Exactly solvable pieces for the spin-1 Heisenberg model on a modulated dice lattice, J = (1, 1/2, 3/4, 1/3)

Spins 1 sit on an infinite dice lattice with a periodic pattern of couplings. Its 2D cell has nine sites (A, B1, B2, C1 to C3, D1 to D3), and D2(0,1) is D2 shifted by (0,1) cells. Each cell's 18 bonds form four symmetry classes:
class 1, J₁ = 1: A–C1, A–C2, A–C3 (making three-arm stars)
class 2, J₂ = 1/2: A–D1, A–D2(0,1), A–D3 (making three-arm stars)
class 3, J₃ = 3/4: B1–D1, B1–D2, B1–D3(1,−1), B2–D1(−1,0), B2–D2, B2–D3 (making a connected net)
class 4, J₄ = 1/3: B1–C1, B1–C2(0,−1), B1–C3(1,−1), B2–C1, B2–C2(−1,0), B2–C3(0,−1) (making a connected net)
H = Σ J Sᵢ·Sⱼ counts each bond once, with ħ = 1. Bound the ground-state energy per site, e.

Decimal bounds are rounded outwards (lower ones down, upper ones up). Gaps and percentages come from the printed numbers.

Let cₖ be the mean of ⟨S·S⟩ over class k. The classes have 1/3, 1/3, 2/3 and 2/3 bonds per site, so e = (1/3)c₁ + (1/6)c₂ + (1/2)c₃ + (2/9)c₄. An operator inequality on a small piece, averaged over its symmetry copies, constrains c₁, c₂, c₃ and c₄ in any state. Minimizing e under such constraints gives a lower bound. A piece's sites are numbered as listed, and a sum of spins shares its letter with its quantum number.

Single bonds allow −2 ≤ c₁, c₂, c₃, c₄ ≤ 1, so e ≥ −22/9, with the optimum c = (−2, −2, −2, −2).

Stars.
(a) On the four-arm star {A, C1, C2, C3, D1}, K = S₂+S₃+S₄+S₅ and T = S₁+K give S₁·K = (1/2)T(T+1) − (1/2)K(K+1) − 1, with minimum −5 at (K, T) = (4, 3) (next −4 at (3, 2), then −3 at (2, 1)). Its bonds 1–2, 1–3, 1–4 (class 1) and 1–5 (class 2) give 3c₁ + c₂ ≥ −5, which the last optimum's −8 violates.
(b) The four-arm star {B1, C1, D1, D2, D3(1,−1)} has the levels of (a). Its bonds 1–3, 1–4, 1–5 (class 3) and 1–2 (class 4) give 3c₃ + c₄ ≥ −5, which the last optimum's −8 violates.
(c) On the six-arm star {A, C1, C2, C3, D1, D3, D2(0,1)}, K = S₂+…+S₇ and T = S₁+K give S₁·K = (1/2)T(T+1) − (1/2)K(K+1) − 1, with minimum −7 at (K, T) = (6, 5) (next −6 at (5, 4), then −5 at (4, 3)). Its bonds 1–2, 1–3, 1–4 (class 1) and 1–5, 1–6, 1–7 (class 2) give 3c₁ + 3c₂ ≥ −7, which the last optimum's −12 violates.
(d) The six-arm star {B1, C1, D1, D2, C2(0,−1), C3(1,−1), D3(1,−1)} has the levels of (c). Its bonds 1–3, 1–4, 1–7 (class 3) and 1–2, 1–5, 1–6 (class 4) give 3c₃ + 3c₄ ≥ −7, which the last optimum's −12 violates.
By (a), (b), (c) and (d), e = (1/12)(3c₁ + c₂) + (5/36)(3c₃ + c₄) + (1/36)(3c₁ + 3c₂) + (1/36)(3c₃ + 3c₄) ≥ −5/12 − 25/36 − 7/36 − 7/36 = −3/2, now at c = (−4/3, −1, −4/3, −1).

Complete multipartite pieces.
(e) On the square {A, B1, C1, D1} (opposite corners first), K = S₁+S₂, L = S₃+S₄ and T = K+L give K·L = (1/2)T(T+1) − (1/2)L(L+1) − (1/2)K(K+1), with minimum −6 at (K, L, T) = (2, 2, 0) (next −5 at (2, 2, 1)). Its bonds 1–3 (class 1), 1–4 (class 2), 2–4 (class 3) and 2–3 (class 4) give c₁ + c₂ + c₃ + c₄ ≥ −6, which the last optimum's −14/3 satisfies.
They gain nothing, as c = (−4/3, −1, −4/3, −1) still satisfies both inequalities kept for these pieces. The other is 2c₃ + 2c₄ ≥ −6, from equal weights on the square {B1, B2, C1, D2} (opposite corners first).

Trial states give upper bounds.
Put C1, C2, C3, D1, D2 and D3 down and A, B1 and B2 up in every cell. Then 3 of 3, 3 of 3, 6 of 6 and 6 of 6 bonds are antiparallel, so c = (−1, −1, −1, −1) and e ≤ −11/9 < −1.2222.
On each antiparallel bond, with i up and j down, now apply exp(−2iθ SˣᵢSʸⱼ), and write s = sin θ, u = cos θ. These gates commute, and a partner of spin S shortens a site's mean spin by u^(2S). Summing 2S over a site's partners gives m = 12 (A, B1, B2) and 6 (C1, C2, C3, D1, D2, D3). With g = uᵐ⁻¹, a gated bond's ⟨S·S⟩ is multiplied by gᵢgⱼ + s(gᵢ + gⱼ):
  c₁ = −u¹⁶ − su⁵ − su¹¹
  c₂ = −u¹⁶ − su⁵ − su¹¹
  c₃ = −u¹⁶ − su⁵ − su¹¹
  c₄ = −u¹⁶ − su⁵ − su¹¹
At s = 0.12, c ≈ (−1.11697, −1.11697, −1.11697, −1.11697) and e ≤ −1.3651.

Each row keeps the pieces above it, except in the last column. Gaps run from the exact fractions above to the −1.3651 of the gated state, relative to its magnitude.
pieces added | inequalities kept for these pieces (the strongest for each left side) | e ≥ | gap | e ≥ from these and single bonds
single bonds | 8 | −2.4445 | 79% | −2.4445
stars | 18 | −1.5000 | 9.9% | −1.5000
complete multipartite pieces | 2 | −1.5000 | 9.9% | −2.0556
The last column also rests on:
  for complete multipartite pieces, e = (1/6)c₁ + (5/18)c₃ + (1/6)(c₁ + c₂ + c₃ + c₄) + (1/36)(2c₃ + 2c₄) ≥ −1/3 − 5/9 − 1 − 1/6 = −37/18
Of the inequalities kept in all rows together, 14 aren't printed above, as no bound in the table needs them.

So −1.5000 ≤ e ≤ −1.3651. The gated state leaves slack 0.5321 in (a), 0.5321 in (b), 0.2982 in (c) and 0.2982 in (d). Multiplied by 1/12, 5/36, 1/36 and 1/36, that is 33%, 55%, 6% and 6% of the gap of 0.1349. With e ≤ −1.3651, single bonds and the lettered inequalities force c₁ ≤ −0.523; c₂ ≥ −1.810; c₃ ≤ −0.847; c₄ ≥ −1.486.

Varying J₃ alone also uses:
  3c₄ ≥ −4, from equal weights on the three-arm star {B1, C1, C2(0,−1), C3(1,−1)}
  3c₃ ≥ −4, from equal weights on the three-arm star {B1, D1, D2, D3(1,−1)}
The bound is then a broken line:
J₃ | optimal c | e ≥
0 to 1/3 | (−4/3, −1, −1, −4/3) | −49/54 − (2/3)J₃
1/3 to 2 | (−4/3, −1, −4/3, −1) | −5/6 − (8/9)J₃